Relaxation rate of a facilitated spin chain with a softened constraint

In equilibrium the sites of an infinite chain independently hold 0 or 1, with probabilities 1/4 and 3/4. Site i is redrawn at rate 1 if at least one of the sets {i + 2} and {i + 3} holds only 1's, and at rate 1/10 otherwise. Bound the generator's gap Δ.

All bounds are rounded outwards (lower ones down, upper ones up). The percentage width comes from the printed bounds, as does the percentage after “at least”, which is rounded down.

Minus the generator is H = Σhᵢ, where hᵢ = g(1 − average over site i), and the rate g depends on the context, which is written with a dot for that site. Comparison with independent sites gives Δ ≥ 1/10.

On 2 free sites (in parentheses) between fixed ones, the nonzero blocks of H are
(00,01,10,11)000: [[6,−3,−3,0], [−1,4,0,−3], [−1,0,4,−3], [0,−1,−1,2]]/40, eigenvalues 0, 1/10 (×2), 1/5
(00,01,10,11)001 (and 1 more with this spectrum): [[33,−30,−3,0], [−10,13,0,−3], [−1,0,31,−30], [0,−1,−10,11]]/40, eigenvalues 0, 1/10, 1, 11/10
(00,01,10,11)010 (and 4 more with this spectrum): [[6,−3,−3,0], [−1,4,0,−3], [−1,0,4,−3], [0,−1,−1,2]]/4, eigenvalues 0, 1 (×2), 2

On 3 free sites, the slowest blocks of H are
(000,001,010,011,100,101,110,111)000: [[9,−3,−3,0,−3,0,0,0], [−1,34,0,−3,0,−30,0,0], [−1,0,7,−3,0,0,−3,0], [0,−1,−1,32,0,0,0,−30], [−1,0,0,0,7,−3,−3,0], [0,−10,0,0,−1,14,0,−3], [0,0,−1,0,−1,0,5,−3], [0,0,0,−10,0,−1,−1,12]]/40, characteristic polynomial x(10x − 1)²(5x − 1)(400x² − 480x + 71)(400x² − 560x + 123), eigenvalues 0, 1/10 (×2), (12 − √73)/20, 1/5, (14 − √73)/20, …
(000,001,010,011,100,101,110,111)001: [[36,−30,−3,0,−3,0,0,0], [−10,43,0,−3,0,−30,0,0], [−1,0,34,−30,0,0,−3,0], [0,−1,−10,41,0,0,0,−30], [−1,0,0,0,34,−30,−3,0], [0,−10,0,0,−10,23,0,−3], [0,0,−1,0,−1,0,32,−30], [0,0,0,−10,0,−1,−10,21]]/40, characteristic polynomial x(10x − 1)(x − 1)(10x − 11)(40x² − 84x + 35)(200x² − 460x + 219), eigenvalues 0, 1/10, (21 − √91)/20, (23 − √91)/20, 1, …

A short certificate, checked exactly, is M = 0.4{h₁,h₂} + 0.6{h₃,h₄} + 0.2{h₁,h₃} + 0.8{h₂,h₄} + {h₁,h₄} + ΣᵢΣ_P aᵢ(P) g(P) Pᵢ ≥ 0, where h = Σg(P) P, with one projector P for each context:
context | g | a₁, a₂, a₃, a₄ | g − Σa
·000 | 1/10 | −0.25, −0.2, −0.05, 0.17 | 0.43
·001 | 1 | 0.8, −0.1, −0.4, 0.27 | 0.43
·010 | 1 | −0.05, 0.45, 0, 0.17 | 0.43
·011 | 1 | 0.28, 0.35, −0.22, 0.16 | 0.43
·100 | 1/10 | −0.2, −0.2, 0.05, 0.02 | 0.43
·101 | 1 | 0.4, −0.1, 0.25, 0.02 | 0.43
·110 | 1 | 0, 0.5, 0.03, 0.04 | 0.43
·111 | 1 | 0.2, 0.2, 0.1, 0.07 | 0.43
The anticommutators have total weight 1 at each distance up to 3, as in H², and farther terms commute and have products ≥ 0. So the translates of M add up to at most H² − 0.43H, and Δ ≥ 0.43.

Upper bounds. A test function Σₓe^(ikx)uₓ gives Δ ≤ f/S, its Dirichlet form over its variance, per site. Below, [w] is 1 where the string w occurs and 0 elsewhere. For u = [0] at k = 0, f sums probability × rate × |change|² over one direction of each move that contributes: (1→0)000 3/256 × 1/40 × 1; (1→0)001 9/256 × 1/4 × 1; (1→0)01 9/64 × 1/4 × 1; (1→0)100 9/256 × 1/40 × 1; (1→0)101 27/256 × 1/4 × 1; (1→0)11 27/64 × 1/4 × 1. S is the Fourier sum of the covariances at all distances, and both come from unrounded values. The best few distinct bounds from each length of string, with k the best multiple of π/2 or π/3 for each u:
u | mean | covariance at distance 0, 1, … | k | S | f | Δ ≤
[0] | 1/4 | 3/16 | 0 | 3/16 | 453/2560 | 151/160
[01] | 3/16 | 39/256, −9/256 | π | 57/256 | 0.243 | 1.10
[11] | 9/16 | 63/256, 27/256 | 0 | 117/256 | 0.465 | 1.02
[101] | 9/64 | 495/4096, −81/4096, 27/4096 | π | 711/4096 | 927/5120 | 412/395
[111] | 27/64 | 999/4096, 567/4096, 243/4096 | 0 | 2619/4096 | 0.731 | 1.15
[1111] | 81/256 | 0.216, 0.137, 0.0779, 0.0334 | 0 | 0.713 | 0.902 | 1.27
[11111] | 243/1024 | 0.181, 0.122, 0.0772, 0.0438, … | 0 | 0.704 | 0.979 | 1.40
[111111] | 729/4096 | 0.146, 0.102, 0.0684, 0.0434, … | 0 | 0.644 | 0.982 | 1.53
Optimizing u on 2, 3, 7, 9 sites (2, 4, 64, 256 parameters, 0.5 s) gives Δ ≤ 151/160, 0.933, 0.864, 0.864.

Lower bounds. Let εₘ be the least nonzero level of m consecutive terms with the worst fixed boundary. Terms more than 3 apart commute, so their products are ≥ 0, and ‖h‖ ≤ 1. Squaring the block and adding its translates, as Knabe did, then gives Δ ≥ (mεₘ − 3²)/(m − 3), which no length below makes positive. More flexibly, a semidefinite program makes Σᵢⱼhᵢhⱼ/(m − |i − j|) − γΣhᵢ/m + Y⊗1 − 1⊗Y ≥ 0 on the block, where Y acts on the excited states of m − 1 terms, within each class of strings that they connect. Over all translates Y cancels and only distant products are missing, so H² ≥ γH and Δ ≥ γ.
m | largest matrix | εₘ ≥ | that boundary | unknowns in Y | γ | seconds
4 | 16 | 1/10 | …000 | 224 | 0.492 | 0.09
5 | 32 | 1/10 | …000 | 960 | 0.629 | 0.6
6 | 64 | 1/10 | …000 | 3968 | 0.779 | 19
7 | 128 | 0.099999 | …000 | – | not run | 0.09
8 | 256 | 0.099999 | …000 | – | not run | 0.4

What mattered at m = 5. Each version of that inequality is limited by a worst block state (uncertified), whose products at distance 0, 1, … add up to about the best γ, in units of its energy. With Y = 0 it has ≈0, ≈0, ≈0, 50, 50% of its energy on successive terms (averaged over degenerate states), whereas Y forces equal shares.
version | % of its energy in the leading contexts | products by distance | γ
Y = 0 | ·100: 62, ·000: 38 | 0.1000, ≈0, ≈0, ≈0, ≈0 | 0.0999
no products beyond distance 3 | ·000: 92, ·010: 3, ·100: 2, ·001: 1, the rest: 2 | 0.157, 0.146, 0.091, 0.108 | 0.501
full | ·000: 82, ·010: 8, ·110: 4, ·100: 3, the rest: 3 | 0.234, 0.134, 0.039, 0.104, 0.119 | 0.629

So 0.779 ≤ Δ ≤ 0.864, a width of 9.8% of the upper bound. The level ε₈ ≤ 0.100001, with ≈0, ≈0, ≈0, ≈0, ≈0, ≈0, 50, 50% of its energy on successive terms (averaged over its degenerate states), lies at least 87% below Δ: the ends put it inside the bulk gap.